Lower bounds from spin-reflection positivity for a 12-site piece of the square lattice in the Hubbard model

The sites, with one orbital each, lie on a square grid:

 1   2
 3   4   5   6
 7   8   9  10
        11  12

The 16 nearest-neighbour bonds are 1–2, 3–4–5–6, 7–8–9–10, 11–12, 1–3, 2–4, 3–7, 4–8, 5–9, 6–10, 9–11 and 10–12. The Hamiltonian is H = −Σ tᵢⱼhᵢⱼ + U Σ nᵢ↑nᵢ↓, where hᵢⱼ = Σσ (c†ᵢσ cⱼσ + h.c.) hops along a bond. The hopping tᵢⱼ is 0.5 on 1–2 and 11–12, and 1 on the other bonds, with U = 6.

E(M) is the lowest energy of this finite lattice model with 12 electrons and Sᶻ = M, that is, with total spin at least M. We certify these energies and the spin gap.

Bounds are rounded outwards (lower ones down, upper ones up), unless marked ≈. Differences and percentages come from the printed numbers.

Sites 1, 4, 6, 7, 9 and 12 form one sublattice, against six in the other, and we start from half the difference, M = 0. Exchange particles and holes for the down spins, with a sign on one sublattice. A state becomes a 924×924 matrix W, indexed by the occupations a of six up electrons and b of six down holes. H acts as L(W) = TW + WT + D∘W, where T is the spinless hopping, ∘ multiplies entries, and D(a, b) = 36 − 6a·b. The cross term is minus a Gram matrix.

Replacing a Hermitian W by |W| can't raise that term and changes no other, so some lowest state has W₀ ⪰ 0 (Lieb). If W ≻ 0 and L(W) ⪰ eW, then E(0) tr(W₀W) = tr(W₀L(W)) ≥ e tr(W₀W). This matrix form of Barta's bound needs only 924×924 factorizations for 853,776 amplitudes. The one-electron levels are ±2.842, ±2.027, ±1.042, ±0.917, ±0.575 and ±0.237. W = 1 has L(W) = 2T, so the lowest six give e ≈ 2×(−7.640) = −15.280. The best determinant found gives −4.47915 and a converged Lanczos vector −5.41246. Errors below are measured from the latter, as shares of the correlation energy between the two, 0.93331.

The matrix exp(−βT) is a projected spin-density-wave state, and multiplying its entries by exp(−gD), a Gutzwiller factor, keeps it positive. With tr W² = 1 and δ = 10⁻⁷ added to the diagonal, the largest e and the Rayleigh quotient bracket E(0) (a dash is below −100):

β | g = 0 | g = 0.05 | g = 0.1 | g = 0.2 | g = 0.3
0.15 | [−9.9, −3.5] | [−11.0, −2.8] | [−12.0, −2.2] | [−13.4, −1.3] | [−14.2, −0.7]
0.3 | [−9.3, −4.71] | [−8.0, −4.3] | [−9.4, −3.7] | [−11.7, −2.4] | [−13.2, −1.4]
0.4 | [−26, −4.66] | [−6.9, −4.81] | [−8.1, −4.3] | [−10.7, −2.9] | [−12.6, −1.7]
0.7 | [–, −3.1] | [−23, −4.66] | [−6.9, −5.07] | [−8.7, −4.1] | [−11.1, −2.6]
1.5 | [–, 0.2] | [−53, −2.7] | [−18, −4.4] | [−9.3, −4.80] | [−9.9, −3.4]
3 | [–, 2.1] | [−74, −1.1] | [−31, −3.2] | [−15.4, −4.56] | [−14.9, −3.6]

The best lower bound here, at β = 0.7 and g = 0.1, errs by 159%, and the best upper bound, at the same point, by 37%. Lanczos vectors grown from W = 1 needn't be positive, so δ is tuned for their lower bounds.

steps | least eigenvalue of W | δ | E(0) ≥ | error | E(0) ≤ | error
4 | −0.009 | 0.03 | −8.00 | 277% | −4.776 | 68%
8 | −0.004 | 0.01 | −7.24 | 196% | −5.212 | 21%
12 | −0.007 | 0.1 | −10.34 | 528% | −5.351 | 6.6%
16 | −0.002 | 0.01 | −8.62 | 344% | −5.399 | 1.4%
24 | 4×10⁻⁵ | 3×10⁻⁴ | −5.92 | 54% | −5.41211 | 0.038%
32 | 5×10⁻⁵ | 10⁻⁴ | −5.63 | 23% | −5.41245 | 0.0011%

After 119 Lanczos steps, W's eigenvalues begin 0.441, 0.385, 0.228, 0.214 and 0.184. With δ = 10⁻⁹ it proves −5.41247 ≤ E(0) ≤ −5.41246, in 13 s. Other sectors go the same way.

M | size of W | free electrons | E(M) ≥ | E(M) ≤ | E(M) − E(M − 1)
0 | 924 | −15.280 | −5.4125 | −5.4124 | –
1 | 792 | −14.806 | −5.2172 | −5.2171 | [0.1952, 0.1954]
2 | 495 | −13.656 | −4.8687 | −4.8686 | [0.3484, 0.3486]
3 | 220 | −11.822 | −4.2797 | −4.2796 | [0.5889, 0.5891]
4 | 66 | −9.738 | −3.4650 | −3.4649 | [0.8146, 0.8148]
5 | 12 | −5.684 | −2.0088 | −2.0087 | [1.4561, 1.4563]
6 | 1 | 0.000 | 0.0000 | 0.0000 | [2.0087, 2.0088]

So the ground state is a singlet, and the lowest state of higher spin is 0.1952 to 0.1954 above it, against 0.474 for free electrons.